Magnetization steps of spins 1 on a 15-site fragment of the triangular lattice

All 15 sites have spin s = 1. H = Σ J Sᵢ·Sⱼ over 26 bonds:
J = 1 on 1–2, 1–4, 1–5, 2–3, 2–5, 2–6, 3–6, 3–7, 4–5, 5–6, 5–8, 6–7, 6–8, 8–10, 8–11, 9–10, 9–13, 10–11, 10–13, 10–14, 11–12, 11–14, 11–15, 12–15, 13–14, 14–15
Bound the lowest energy E(S) of each total spin. With M the total Sᶻ, which M are provably the ground state's in H − hM?

Bounds on E(S) are rounded outwards (lower ones down, upper ones up), and the largest ε is rounded up. Gaps, steps and percentages come from the printed numbers.

The polarized state has E(15) = 26×1 = 26. A magnon Σ uᵢS⁻ᵢ lowers this by ε if εuᵢ = Σⱼ J sⱼ(uᵢ − uⱼ). Here Σⱼ J sⱼ is 3 on {1,3,13,15}, 4 on {2,8,14}, 2 on {4,7,9,12} and 5 on {5,6,10,11}, which leads to ε(ε − 1)²(ε − 3)(ε − 5)(ε² − 9ε + 16)(ε² − 10ε + 23)²(ε⁴ − 13ε³ + 55ε² − 79ε + 16) = 0. The largest ε is the top root of ε² − 9ε + 16, just under 6.5616. With each spin split into 2s spins 1/2, magnons are bosons whose hard cores and SᶻSᶻ repulsion (J > 0) only raise the energy, so E(15 − k) ≥ 26 − 6.5616k, and ε is the saturation field.

For S = 11, split H − 5.4M into solvable pieces, whose minima add up to a lower bound. S(A) sums the spins on the sites A, and a ⊗ b → c gives the sizes of two spins and of their sum. M′ is a piece's own M:
  0.4 S₁·S₄ − M′ is least at 1 ⊗ 1 → 2: 0.4×1 − 1×2 = −1.6; likewise S₃·S₇, S₉·S₁₃ and S₁₂·S₁₅
  0.05 S₂·S₅ − 0.05M′ is least at 1 ⊗ 1 → 0: 0.05×(−2) − 0.05×0 = −0.1; likewise S₂·S₆, S₁₀·S₁₄ and S₁₁·S₁₄
  0.6 S₂·S(1,3) − 1.8M′ is least at 1 ⊗ 2 → 2: 0.6×(−1) − 1.8×2 = −4.2; likewise S₁₄·S(13,15)
  0.2 S₅·S(2,4) − 0.4M′ is least at 1 ⊗ 2 → 1: 0.2×(−3) − 0.4×1 = −1; likewise S₆·S(2,7), S₁₀·S(9,14) and S₁₁·S(12,14)
  0.05 S₅·S(4,8) − 0.1M′ is least at 1 ⊗ 2 → 1: 0.05×(−3) − 0.1×1 = −0.25; likewise S₆·S(7,8), S₁₀·S(8,9) and S₁₁·S(8,12)
  0.15 S₅·S(2,4,8) − 0.45M′ is least at 1 ⊗ 3 → 2: 0.15×(−4) − 0.45×2 = −1.5; likewise S₆·S(2,7,8), S₁₀·S(8,9,14) and S₁₁·S(8,12,14)
  0.2 S(1,2,5)² − 0.8M′ is least at spin 1: 0.2×2 − 0.8×1 = −0.4; likewise S(2,3,6)², S(10,13,14)² and S(11,14,15)²
  0.3 S(1,4,5)² − 1.8M′ is least at spin 2: 0.3×6 − 1.8×2 = −1.8; likewise S(3,6,7)², S(9,10,13)² and S(11,12,15)²
  0.1 S(2,5,6)² − 0.2M′ is least at spin 0: 0.1×0 − 0.2×0 = 0; likewise S(10,11,14)²
  0.4 S(5,6,8)² − 1.6M′ is least at spin 1: 0.4×2 − 1.6×1 = −0.8; likewise S(8,10,11)²
Bonds in several pieces get their full J: 0.6 + 0.4 = 1 on 1–2, 1–4, 1–5; 0.4 + 2×0.2 + 0.15 + 0.05 = 1 on 2–5; 0.6 + 0.2 + 0.15 + 0.05 = 1 on 4–5; 0.8 + 0.2 = 1 on 5–6; 0.8 + 0.15 + 0.05 = 1 on 5–8 (and bonds equivalent by symmetry). The pieces' fields total 2×1.8 + 1 + 0.8 = 5.4 on 1, 3, 13, 15; 1.8 + 2×0.8 + 2×0.45 + 2×0.4 + 0.2 + 2×0.05 = 5.4 on 2, 14; 1.8 + 1 + 0.45 + 0.4 + 0.1 = 3.75 on 4, 7, 9, 12; 1.8 + 1.6 + 0.8 + 0.45 + 0.4 + 0.2 + 0.1 + 0.05 = 5.4 on 5, 6, 10, 11; 2×1.6 + 4×0.45 + 4×0.1 = 5.4 on 8. The field missing on single spins costs at most 4×1.65×1 = 6.6. Subtract the squares' s(s+1) terms, 18. The sum is −4×1.6 − 4×0.1 − 2×4.2 − 4×1 − 4×0.25 − 4×1.5 − 4×0.4 − 4×1.8 − 2×0.8 − 6.6 − 18 = −61.2, so at M = S, E(S) ≥ −61.2 + 5.4S.

A moment bound minimizes ⟨H⟩ requiring only ⟨O†O⟩ ≥ 0 for spin polynomials O of a given degree, and that S² acts as S(S+1) in the moments used. From degree 2 it also uses two facts about a sector's lowest state: ⟨[H, Sᵢ·Sⱼ×Sₖ]⟩ = 0, and ⟨[O, [H, O]]⟩ ≥ 0 for O = Σ c Sᵢ·Sⱼ. At S = 11 the sizes are 26 (<0.1 s) and 957 (2 s) moments. Certified bounds on E(S), with the pieces retuned for each S:
S | multiplets | magnons ≥ | pieces ≥ | degree 1 ≥ | degree 2 ≥ | trial ≤
14 | 14 | 19.438 | 18.588 | 3.793 | 19.206 | 19.439
13 | 105 | 12.876 | 11.176 | −1.126 | 13.042 | 13.172
12 | 545 | 6.315 | 4.588 | −5.543 | 7.421 | 7.882
11 | 2170 | −0.247 | −1.656 | −9.496 | 2.356 | 2.616
10 | 6993 | −6.808 | −6.667 | −13.014 | −2.066 | −1.432
9 | 18,837 | −13.370 | −10.889 | −16.124 | −5.881 | −5.420
8 | 43,290 | −19.932 | −15.000 | −18.851 | −9.180 | −8.398
7 | 85,995 | −26.493 | −18.667 | −21.219 | −12.018 | −11.355
6 | 148,785 | −33.055 | −21.750 | −23.246 | −14.431 | −13.570
5 | 224,796 | −39.616 | −24.308 | −24.946 | −16.451 | −15.698
4 | 295,659 | −46.178 | −25.883 | −26.334 | −18.105 | −17.201
3 | 334,425 | −52.740 | −27.400 | −27.422 | −19.410 | −18.590
2 | 315,420 | −59.301 | −28.000 | −28.222 | −20.370 | −19.551
1 | 227,475 | −65.863 | −28.000 | −28.745 | −20.982 | −20.291
0 | 83,097 | −72.424 | −28.000 | −28.912 | −21.215 | −20.477

Relative to the spectrum's width, about 26 + 20.477 = 46.477, the worst gaps to the trial energies are 112% for magnons (at S = 0), 19% for pieces (at S = 3), 34% for degree 1 (at S = 14) and 1.9% for degree 2 (at S = 4).

M = S is lowest wherever its trial energy − hS is below the lower bound − hS′ of every other spin S′. That proves these steps below saturation:
  M = 11 between h = 2.616 + 2.066 = 4.682 and 7.421 − 2.616 = 4.805
  M = 13 between h = 13.172 − 7.421 = 5.751 and 19.438 − 13.172 = 6.266
  M = 14 between h = 19.439 − 13.042 = 6.397 and 26 − 19.439 = 6.561
The widest of these, at 13/15 of the full M, spans 7.8% of the saturation field. The table leaves M = 0, 1, 2, 3, 4, 5, 6, 7, 8, 9, 10 and 12 undecided.